Cluster expansion of a lattice gas on the breathing kagome lattice: how to share the energy among clusters

The infinite breathing kagome lattice has sites (0,0), (2,0), (0,2), repeated with periods (5,0) and (0,5), with metric R² = x² + xy + y². Each site has an occupation n = 0 or 1, and H = Σ V nᵢnⱼ + Σ W nᵢnⱼnₖ + Σ Y nᵢnⱼnₖnₗ − Σ μ nᵢ, counting each pair once, with couplings labelled by symmetry class. W acts on every image of the equilateral triangle (0,0), (2,0), (0,2) (1/3 per site). Y acts on every image of the 4-site cluster (−3,0), (0,0), (2,0), (0,2) (2 per site).

class | R² | example | pairs per site
1 | 4 | (0,0) to (2,0) | 1
2 | 9 | (−3,0) to (0,0) | 1
3 | 19 | (−3,0) to (0,2) | 2

Bound the ground-state energy per site, E₀, for (V₁, V₂, V₃, W, Y, μ) = (8, −4, 3, 2, −1, 11), (6, 4, 2, 2, 1, 16) and (4, −2, 1, −1, −1, 2).

With spatial averages θ = ⟨n⟩, P = ⟨nᵢnⱼ⟩, T = ⟨nᵢnⱼnₖ⟩ and U = ⟨nᵢnⱼnₖnₗ⟩, the energy per site is E = V₁P₁ + V₂P₂ + 2V₃P₃ + (1/3)WT + 2YU − μθ. If a cluster's energy ε averages to E over its symmetry images, then E₀ ≥ min ε. Equal shares divide each coefficient by the number of such terms in the cluster. Optimized shares, from a linear program, move weight between terms that are congruent under the lattice's symmetries. Consistent marginals also allow differences of congruent products that are not in H, which average to zero too. Every bound is checked exactly on all states. The clusters need not be nested, and a site's letter also stands for its value.

sites | cluster | terms in θ, P₁, P₂, P₃, T, U | states up to symmetry
5 | a (0,−3), b (−3,0), c (0,0), d (2,0), e (0,2) | 5, 3, 3, 2, 1, 2 | 20
7 | a (0,−3), b (5,−3), c (−3,0), d (0,0), e (2,0), f (5,0), g (0,2) | 7, 3, 6, 4, 1, 4 | 72
9 | a (0,−5), b (2,−5), c (0,−3), d (−5,0), e (−3,0), f (0,0), g (2,0), k (−5,2), l (0,2) | 9, 9, 3, 6, 3, 6 | 104
12 | a (5,−3), b (0,0), c (2,0), d (5,0), e (7,0), f (0,2), g (5,2), k (−3,5), l (0,5), m (2,5), o (5,5), p (0,7) | 12, 9, 9, 12, 3, 12 | 752

The 5-site cluster can be checked by hand. The table below lists its states up to symmetry, with their sums of the terms in θ, P₁, P₂, P₃, T, U, and their energies.
For (8, −4, 3, 2, −1, 11), equal shares for (θ, P₁, P₂, P₃, T, U) are (−11/5, 8/3, −4/3, 3, 2/3, −1), which gives ε₁ ≥ −53/5. Adding −(79/30)(d + e) + (23/15)c + (28/15)(a + b) + (5/3)de − (5/6)(cd + ce), which averages to 0, gives ε₁′ ≥ −16/3.
For (6, 4, 2, 2, 1, 16), equal shares are (−16/5, 2, 4/3, 2, 2/3, 1), which gives ε₂ ≥ −32/5. Adding (1/5)(d + e) − (4/5)c + (1/5)(a + b) − de + (1/2)(cd + ce) + (1/6)(ac + bc) − (1/3)ab, which averages to 0, gives ε₂′ ≥ −6.
For (4, −2, 1, −1, −1, 2), equal shares are (−2/5, 4/3, −2/3, 1, −1/3, −1), which gives ε₃ ≥ −16/5. Adding −(14/15)(d + e) + (14/15)(a + b), which averages to 0, gives ε₃′ ≥ −4/3.

abcde | sums of its terms | 15ε₁ | 6ε₁′ | 15ε₂ | 6ε₂′ | 15ε₃ | 15ε₃′
00000 | 0, 0, 0, 0, 0, 0 | 0 | 0 | 0 | 0 | 0 | 0
00001 | 1, 0, 0, 0, 0, 0 | −33 | −29 | −48 | −18 | −6 | −20
00011 | 2, 1, 0, 0, 0, 0 | −26 | −32 | −66 | −30 | 8 | −20
00100 | 1, 0, 0, 0, 0, 0 | −33 | −4 | −48 | −24 | −6 | −6
00101 | 2, 1, 0, 0, 0, 0 | −26 | −22 | −66 | −27 | 8 | −6
00111 | 3, 3, 0, 0, 1, 0 | 31 | −10 | −44 | −20 | 37 | 9
01000 | 1, 0, 0, 0, 0, 0 | −33 | −2 | −48 | −18 | −6 | 8
01001 | 2, 0, 0, 1, 0, 0 | −21 | −13 | −66 | −24 | 3 | 3
01010 | 2, 0, 0, 0, 0, 0 | −66 | −31 | −96 | −36 | −12 | −12
01011 | 3, 1, 0, 1, 0, 0 | −14 | −16 | −84 | −36 | 17 | 3
01100 | 2, 0, 1, 0, 0, 0 | −86 | −14 | −76 | −33 | −22 | −8
01101 | 3, 1, 1, 1, 0, 0 | −34 | −14 | −64 | −24 | 7 | 7
01110 | 3, 1, 1, 0, 0, 0 | −79 | −32 | −94 | −36 | −8 | −8
01111 | 4, 3, 1, 1, 1, 1 | 8 | −8 | −27 | −11 | 21 | 7
11000 | 2, 0, 1, 0, 0, 0 | −86 | −12 | −76 | −30 | −22 | 6
11001 | 3, 0, 1, 1, 0, 0 | −74 | −23 | −94 | −36 | −13 | 1
11011 | 4, 1, 1, 2, 0, 0 | −22 | −8 | −82 | −36 | 16 | 16
11100 | 3, 0, 3, 0, 0, 0 | −159 | −32 | −84 | −36 | −48 | −20
11101 | 4, 1, 3, 1, 0, 0 | −107 | −32 | −72 | −27 | −19 | −5
11111 | 5, 3, 3, 2, 1, 2 | −35 | −14 | 10 | 4 | −5 | −5

For (8, −4, 3, 2, −1, 11), take vacancies only where x − y ≡ 0 mod 3 (9-site cell). Its moments (θ, P₁, P₂, P₃, T, U) are (2/3, 1/3, 2/3, 1/3, 0, 0), so E₀ ≤ −16/3. The table gives a lowest state of each cluster under equal shares, and its lower bounds. Gaps, in brackets, are relative to the ordering energy (a uniformly random configuration’s energy minus this one’s), −73/24 + 16/3 = 55/24. Consistent marginals gain nothing over optimized shares on these clusters.

sites | lowest state | equal | optimized
5 | 11100 | −53/5 (230%) | −16/3
7 | 1110110 | −379/42 (161%) | −16/3
9 | 001011000 | −23/3 (102%) | −16/3
12 | 100001111110 | −259/36 (81%) | −16/3

So E₀ = −16/3. On 5 sites equal shares pick 11100, which, averaged over the cluster's symmetries, gives ⟨a⟩ = 1 but ⟨d⟩ = 0, although these are congruent.

For (6, 4, 2, 2, 1, 16), take vacancies only where y ≡ 2 mod 5 (3-site cell). Its moments are (2/3, 1/3, 1/3, 1/3, 0, 0), so E₀ ≤ −6. Gaps, in brackets, are relative to the ordering energy, −103/24 + 6 = 41/24. Consistent marginals gain nothing over optimized shares on these clusters.

sites | lowest state | equal | optimized
5 | 01010 | −32/5 (23%) | −6
7 | 1110011 | −170/21 (123%) | −6
9 | 110100111 | −26/3 (156%) | −6
12 | 100001110011 | −58/9 (26%) | −6

So E₀ = −6. On 5 sites equal shares pick 01010, which gives ⟨c⟩ = 0 but ⟨d⟩ = 1/2.

For (4, −2, 1, −1, −1, 2), take particles only where x − y ≡ 0 mod 3 (9-site cell). Its moments are (1/3, 0, 1/3, 0, 0, 0), so E₀ ≤ −4/3. Gaps, in brackets, are relative to the ordering energy, −1/6 + 4/3 = 7/6. Consistent marginals gain nothing over optimized shares on these clusters.

sites | lowest state | equal | optimized
5 | 11100 | −16/5 (160%) | −4/3
7 | 1110110 | −95/42 (80%) | −4/3
9 | 001011000 | −8/3 (114%) | −4/3
12 | 100001110110 | −31/18 (33%) | −4/3

So E₀ = −4/3.

The linear programs for the two largest clusters took 0.05 s on 9 sites and 0.2 s on 12 sites.